A Delsarte–Yudin test of an extended cyclic code of length 15 and dimension 11 over GF(2) as a ground state of −r on S¹⁴

N = 2048 classical particles lie on the unit sphere in ℝ¹⁵, and r is the chord between two. The energy E sums −r over all 2096128 pairs, and E₀ is its minimum. The candidate is the sequences of length 14 over GF(2) that obey the linear recurrence with characteristic polynomial z¹¹ + z¹⁰ + z⁹ + z⁷ + z⁴ + z³ + z² + 1, each followed by its sum, with each symbol replaced by ±1 and the whole vector normalized.

Bounds are rounded outwards (lower ones down, upper ones up). Unlike other decimals, differences from a bound (also as percentages) use its printed value, and shares of the slack are rounded so that they add up.

Words that differ in w places have the inner product 1 − (2/15)w. The code is linear, and listing it gives each word's partners as 7 at w = 2, 189 at w = 4, 595 at w = 6, 835 at w = 8, 357 at w = 10, 63 at w = 12, 1 at w = 14.

With t = x·y = 1 − r²/2, a pair has f(t) = −(2 − 2t)^(1/2). The zonal polynomials of S¹⁴ are P₁ = t, P₂ = (15t² − 1)/14, P₃ = (17t³ − 3t)/14, P₄ = (323t⁴ − 102t² + 3)/224, P₅ = (399t⁵ − 190t³ + 15t)/224, P₆ = (3059t⁶ − 1995t⁴ + 285t² − 5)/1344, P₇ = (575t⁷ − 483t⁵ + 105t³ − 5t)/192, … Decimals are calculated from unrounded values, and then rounded.
t | partners n | f | P₂ | P₃ | P₄ | P₅
−13/15 | 1 | −1.93218357 | 11/15 | −2041/3375 | 24547/50625 | −95381/253125
−3/5 | 63 | −1.78885438 | 11/35 | −117/875 | 159/4375 | 99/21875
−1/3 | 357 | −1.63299316 | 1/21 | 5/189 | −11/567 | 1/567
−1/15 | 835 | −1.46059349 | −1/15 | 47/3375 | 577/50625 | −1067/253125
1/5 | 595 | −1.26491106 | −1/35 | −29/875 | −11/4375 | 157/21875
7/15 | 189 | −1.03279556 | 17/105 | 79/3375 | −6161/354375 | −3931/253125
11/15 | 7 | −0.730296743 | 53/105 | 7601/23625 | 65749/354375 | 0.092371
So E/N = ½ Σ n f = −1435.06833. The candidate's structure factors S_k = 1 + Σ n P_k are S₁ = 0, S₂ = 0, S₃ = 0, S₄ = 9728/3375, S₅ = 0, S₆ = 0.65446, S₇ = 577024/455625, S₈ = 1.2179, so it's a 3-design. Any configuration's S_k are sums of squares, and for h = Σ c_k P_k,
2E/N = 2048c₀ − h(1) + Σ n (f − h) + Σ_(k≥1) c_k S_k.
A bound needs h ≤ f and c₁, c₂, … ≥ 0.

In an ideal 7-design, the 2047 partners would have Σt = −1, Σt² = 2033/15, Σt³ = −1, Σt⁴ = 1963/85, Σt⁵ = −1, Σt⁶ = 1725/323, Σt⁷ = −1. Gauss quadrature puts them at the roots of 25194t⁴ + 11305t³ − 6171t² − 1785t + 129, that is at −0.6389, −0.3035, 0.061, 0.4327, with weights 40.73, 594.42, 1090.88, 320.96. Let h touch f nearby. The divided differences of f at −2/3, −2/3, −1/3, −1/3, 0, 0, 1/2, 1/2 start, order by order, with −1.82574186, 0.547722558, 0.0915705959, 0.0324253281, 0.0177821195, 0.011429458, 0.0131446156, 0.017118059.
Newton's products expand as
t + 2/3 = 2/3 + P₁
(t + 2/3)² = 23/45 + (4/3) P₁ + (14/15) P₂
(t + 2/3)²(t + 1/3) = 7/27 + (163/153) P₁ + (14/9) P₂ + (14/17) P₃
(t + 2/3)²(t + 1/3)² = 1084/6885 + (122/153) P₁ + (4214/2565) P₂ + (28/17) P₃ + (224/323) P₄
(t + 2/3)²(t + 1/3)²t = 122/2295 + (9176/26163) P₁ + (2576/2565) P₂ + (242/153) P₃ + (448/323) P₄ + (32/57) P₅
(t + 2/3)²(t + 1/3)²t² = 9176/392445 + (166/969) P₁ + (13322/23085) P₂ + (176/153) P₃ + (97216/66861) P₄ + (64/57) P₅ + (192/437) P₆
(t + 2/3)²(t + 1/3)²t²(t − 1/2) = −106/392445 + (49/8721) P₁ + (1223/23085) P₂ + (6682/31671) P₃ + (32480/66861) P₄ + (9248/12825) P₅ + (288/437) P₆ + (192/575) P₇
So h = −1.40167419 + 0.724897103 P₁ + 0.185090178 P₂ + 0.0928015744 P₃ + 0.0556124652 P₄ + 0.0335190933 P₅ + 0.0170566755 P₆ + 0.00571594318 P₇. The slack f − h = (t + 2/3)²(t + 1/3)²t²(t − 1/2)² f⁽⁸⁾(ξ)/40320 is nonnegative, like every derivative of f. Hence E₀/N ≥ (2048c₀ − h(1))/2 ≈ (2048 × (−1.40167419) − (−0.286981157))/2, and
−1435.1709 ≤ E₀/N ≤ −1435.0683.

These bounds differ by 0.1026, which is 22% of the 0.468 saved over random positions. Of the slack, 0.1% comes from t = −13/15, under 0.1% from t = −3/5, 0.2% from t = −1/15, 3.8% from t = 1/5, 0.4% from t = 7/15, 8.4% from t = 11/15, 78.2% from S₄, 5.4% from S₆ and 3.5% from S₇.

Lower degrees give −1448 (degree 1, contacts at −0.0005), −1439.4 (degree 2, contacts at −1, 0.066), −1435.62 (degree 3, contacts at −0.261, 0.254), −1435.35 (degree 4, contacts at −1, −0.195, 0.301), −1435.19 (degree 5, contacts at −0.432, −0.019, 0.396) and −1435.18 (degree 6).